An acceptor in a spherical valence band without spin–orbit coupling under uniaxial strain

The Luttinger parameters are γ₁ = 1 and γ₂ = γ₃ = −0.2. With spin-1 matrices J, in effective atomic units, H = 0.1p² + 0.6(p·J)² + J_z² − 1/r. Enclose E, the lowest level with F_z = L_z + J_z = 1 and even parity, in the 3D continuum.

Bounds are rounded outwards (lower ones down, upper ones up). Gaps and percentages come from the printed numbers.

The bands' inverse masses are 1.4 and 0.2. At p = 0 the states J_z = 1, 0, −1 have energies 1, 0 and 1, so the lowest edge is E₀ = 0. The kinetic energy is ½p·Gp for a 9×9 matrix G, whose symmetric choice has eigenvalues −1, 0.8 (×5) and 2 (×3). The momenta commute, so 0.6iε_abc J_c can be added to G_ab for free, which makes them 0.2 (×6) and 2.6 (×3).

The kinetic energy is at least 0.1p², and the sector's lowest Coulomb level has n = 1, so E ≥ −1/(2·0.2·1²) ≥ −2.5000. From above, the trial function e^(−λr) with nℓ, m, spin = 1s, 0, 1 has ⟨H⟩ = 0.5λ² − λ + 1, and λ = 1 gives E ≤ 0.5.

To prove E ≥ ε, show that H − ε has no negative eigenvalue. For a share t of the kinetic energy, write H − ε = [t(p² + λ²)/2 − 1/r] + W. The bracket is diagonal in the Sturmians, which are Coulomb functions with the common exponent λ and ⟨1/r⟩ = 1. Its entries are tλn − 1, with n = radial nodes + ℓ + 1, so only the first few are negative. W is a sum of squares ‖Xψ‖². Projecting each Xψ on a few Sturmians can only lower it, and leaves a finite matrix (Bazley–Fox).

Take t = 0.19, λ = 3.5 and ε = −1.1638, so that W = ½p·(G − 0.19)p + diag(1.00005, 0.00005, 1.00005). Drop the last term, which is positive. Let c₁ to c₁₀ be ψ's coefficients on (nℓ, m, spin) = (1s, 0, 1), (2s, 0, 1), (3s, 0, 1), (3d, 2, −1), (3d, 1, 0), (3d, 0, 1), (4s, 0, 1), (4d, 2, −1), (4d, 1, 0), (4d, 0, 1). The bracket is nonnegative on all others, and on these it gives
  −0.335c₁² + 0.33c₂² + 0.995c₃² + 0.995c₄² + 0.995c₅² + 0.995c₆² + 1.66c₇² + 1.66c₈² + 1.66c₉² + 1.66c₁₀².
Projected on n ≤ 3, the term in p·(G − t)p adds
  1.276(c₁ + (√2/3)c₂ − (√3/3)c₃ − (80/81)c₄ + (40√2/81)c₅ − (40√6/243)c₆ − (1/3)c₇ − (40√6/243)c₈ + (40√3/243)c₉ − 0.1646c₁₀)²
  + 1.418(c₂ − (√2/2)c₇ − (40√3/81)c₈ + (20√6/81)c₉ − (20√2/81)c₁₀)²
  + 1.297(c₄ + 0.6787c₅ − 1.185c₆ + (√6/6)c₈ + 0.2771c₉ − 0.4839c₁₀)²
  + 0.06156(c₅ − (40√3/81)c₆ + (√6/6)c₉ − (20√2/81)c₁₀)²
  + 0.04693(c₆ + (√6/6)c₁₀)²
  + 1.080(c₈ + 0.6787c₉ − 1.185c₁₀)²
  + 0.05130(c₉ − (40√3/81)c₁₀)²
  + 0.03910(c₁₀)².
The sum has the diagonal 0.941, 2.03, 1.42, 3.54, 2.28, 3.12, 2.51, 4.20, 2.94, 3.78. Eliminating c₁₀ down to c₁ gives the pivots 3.78, 2.38, 3.86, 2.04, 2.87, 1.56, 2.86, 1.13, 0.926, 0.021. With no negative pivots, E ≥ −1.1638.

Now every square is projected on n ≤ N + 1 and ℓ ≤ max ℓ + 1. The upper bound is Rayleigh–Ritz's on n ≤ N, with its own λ, and both are checked in interval arithmetic.
N | max ℓ | functions | λ | t | lower | upper | gap/binding | seconds, given λ
1 | 0 | 1 | 2.8 | 0.196 | −0.78 | 0.50 | 6.1 | 0.04
2 | 1 | 2 | 2.3 | 0.198 | −0.55 | 0.50 | 5.0 | 0.04
3 | 2 | 6 | 2 | 0.198 | −0.41 | −0.115 | 1.4 | 0.05
5 | 4 | 17 | 2 | 0.16 | −0.33 | −0.186 | 0.69 | 0.05
7 | 5 | 31 | 1.5 | 0.198 | −0.255 | −0.2001 | 0.26 | 0.06
10 | 6 | 64 | 1.5 | 0.198 | −0.224 | −0.2068 | 0.082 | 0.06
14 | 7 | 104 | 1.5 | 0.19 | −0.2150 | −0.20798 | 0.034 | 0.08
20 | 8 | 200 | 1.5 | 0.187 | −0.2109 | −0.20844 | 0.012 | 0.2
28 | 10 | 358 | 1.5 | 0.18 | −0.20952 | −0.20850 | 0.0049 | 0.4
40 | 13 | 634 | 1.5 | 0.18 | −0.20888 | −0.20852 | 0.0017 | 1
The binding energy obeys 0.20852 ≤ −E ≤ 0.20888, and relative gaps use its lower end. The earlier lower bounds fall short of the best upper one by 1100% (heaviest mass) and 458% (the worked projection).

Keeping only the lowest angular momenta, at N = 20 and the same λ, with t searched afresh:
max ℓ | its weight in ψ at N = 40 (uncertified) | lower | upper
0 | 0.4387 | none found | 0.501
2 | 0.5040 | −0.241 | −0.171
4 | 0.0530 | −0.2127 | −0.2057
6 | 0.0039 | −0.2110 | −0.20827

The best Ritz function's moments (uncertified), with the first trial's in brackets, are ⟨1/r⟩ ≈ 1.60 (1.00), ⟨r⟩ ≈ 1.24 (1.50), ⟨p²⟩ ≈ 6.83 (1.00), ⟨J_z⟩ ≈ 0.304 (1.00) and ⟨J_z²⟩ ≈ 0.591 (1.00).

Other levels, bounded the same way:
sector | level | lower | upper | level − E ≥ | ≤
F_z = 0, even | 1 | −0.87211 | −0.87197 | −0.66359 | −0.66309
F_z = 1, odd | 1 | −0.13593 | −0.13591 | 0.07259 | 0.07297
F_z = 0, odd | 1 | −0.34467 | −0.34463 | −0.13615 | −0.13575

Varying the coefficient of J_z²:
coefficient of J_z² | binding at least | at most
0 | 1.01225 | 1.01239
0.5 | 0.57809 | 0.57838
1 | 0.20852 | 0.20888
2 | 0.08239 | 0.08248
4 | 0.07900 | 0.07908